Lowest energy at 5/2 flux quanta per cell in a hexagonal lattice with plane group p6

A spinless charge in the infinite plane has H = (−i∇ − A)² + V, with

V = 0.05 C₁ − 0.05 C₂
C₁ = cos x + cos y + cos(x − y)
C₂ = cos(3x − y) + cos(2x − 3y) + cos(x + 2y)

The coordinates are the phases bᵢ·r of the cell's reciprocal basis, so ∇² = ∂x² + ∂x∂y + ∂y², with energies in units of ħ²b₁²/2m. Reciprocal vectors G = (h, j) have integer entries, and |G|² = h² + hj + j². Lengths are in units of 1/b₁. The field B = curl A is uniform, and B times the cell's area is 2π × 5/2. Bound the bottom E₀ of the spectrum.

Bounds are rounded outwards (lower ones down, upper ones up) unless marked ≈, and the factors exp(−X/2) and √(1 − exp(−X)) below are rounded up. Percentages come from the printed numbers.

The cell's area is 4π²/√0.75, so B ≈ 0.344581, and without V the Landau levels are (2n + 1)B. Term by term V ≥ −(0.05×3 + 0.05×3) = −0.3, and subdividing the cell proves V ≥ v = −0.179. Hence E₀ ≥ B + v ≥ 0.1655. By the diamagnetic inequality, E₀ is also at least its value with no field, which plane waves put above −0.0041. To mix the two, let K = (−i∇ − A)² ≥ B and write H = 0.9K + (0.1K + V). The bracket is at least the bottom of −0.1∇² + V, which plane waves put above −0.0274. So E₀ ≥ 0.9B − 0.0274 ≥ 0.2827, better than either.

Let P project on the lowest Landau level. It turns a wave exp(iG·r) into exp(−X/2) times a unitary, with X = |G|²/2B. These are the waves of V and V²:

wave | G² | sum of coefficients' sizes ≤ | X | exp(−X/2) ≤
C₁ | 1 | 3 | 1.451 | 0.485
C₂ | 7 | 3 | 10.2 | 0.007
C₄ = cos 2x + cos 2y + cos(2x − 2y) | 4 | 3 | 5.804 | 0.055
C₅ = cos(3x − 2y) + cos(2x + y) + cos(x − 3y) | 7 | 3 | 10.2 | 0.007
C₆ = cos 3x + cos 3y + cos(3x − 3y) | 9 | 3 | 13.1 | 0.002
C₇ = cos(4x − 2y) + cos(2x − 4y) + cos(2x + 2y) | 12 | 3 | 17.4 | 0.001
C₈ = cos(4x − y) + cos(3x − 4y) + cos(x + 3y) | 13 | 3 | 18.9 | 0.001
C₉ = cos(5x − 4y) + cos(4x + y) + cos(x − 5y) | 21 | 3 | 30.5 | 0.001
C₁₀ = cos(6x − 2y) + cos(4x − 6y) + cos(2x + 4y) | 28 | 3 | 40.6 | 0.001

So ‖PVP‖ ≤ 0.15×0.485 + 0.15×0.007 = 0.0738. Each wave leaks out of the level with amplitude √(1 − exp(−X)), so the squared coupling to higher levels is at most (0.15×0.876 + 0.15×1)² ≤ 0.0792. It's also at most ‖PV²P‖, and
V² = 0.0075 + 0.0025 C₁ + 0.0025 C₂ − 0.00125 C₄ − 0.0025 C₅ − 0.0025 C₆ − 0.0025 C₇ − 0.0025 C₈ + 0.0025 C₉ + 0.00125 C₁₀
makes that at most 0.0075 + 0.0075×0.485 + 0.0075×0.007 + 0.00375×0.055 + 0.0075×0.007 + 0.0075×0.002 + 0.0075×0.001 + 0.0075×0.001 + 0.0075×0.001 + 0.00375×0.001 ≤ 0.0115. The two blocks of H are at least B − 0.0738 ≥ 0.27078 and 3B + v ≥ 0.85474. The 2×2 matrix with that diagonal and squared coupling 0.0115 gives E₀ ≥ 0.2517, which is no improvement. From above, the level's Gaussian state damps each wave by exp(−X). Centred at (2/3, 4/3)π, where C₁ ≈ −1.50 and C₂ ≈ −1.50, it gives E₀ ≤ 0.3271.

The unitaries for (1, 0) and (0, 1) commute up to exp(±2πi × 2/5), so they reduce to 5×5 clock and shift matrices, times phases exp(iθ₁) and exp(iθ₂). Now let P keep N levels. At each θ, Ritz's method gives an upper bound. Any E < (2N + 1)B + v is a lower one if no eigenvalue falls below it on subtracting [PV²P − (PVP)²]/[(2N + 1)B + v − E] (Schur). The best state's energy is stationary in θ, so a grid of half-spacing δ misses it by at most ½Σ|V(G)|(|h| + |j|)²δ² ≈ 1.40δ², an allowance that the lower bounds include.

N | (2N + 1)B + v | E₀ ≥ | E₀ ≤ | width/(B − E₀) | allowance for θ | time
1 | 0.85 | 0.3009 | 0.3090 | 22% | 0.00019 | 2.8 s
2 | 1.54 | 0.3052 | 0.3090 | 10% | 0.00019 | 3.3 s
4 | 2.92 | 0.3070 | 0.3088 | 4.9% | 0.00019 | 3.9 s
8 | 5.68 | 0.30773 | 0.30847 | 2.0% | 0.00019 | 6.5 s
20 | 13.95 | 0.30788 | 0.30808 | 0.55% | 0.00019 | 26 s

So 0.30788 ≤ E₀ ≤ 0.30808, and the lattice lowers the energy by between 0.03650 and 0.03671. The table's percentages take B − E₀ as 0.03650. The lowest level's upper bound alone finds 97% of the proved 0.03650. At other fields:

flux quanta | B | E₀ | B − E₀
0 | 0 | [−0.0041, −0.0040] | [0.0040, 0.0041]
2 | 0.27566 | [0.2395, 0.2397] | [0.0359, 0.0362]
5/2 | 0.344581 | [0.30788, 0.30808] | [0.03650, 0.03671]
6 | 0.82699 | [0.7825, 0.7827] | [0.0442, 0.0445]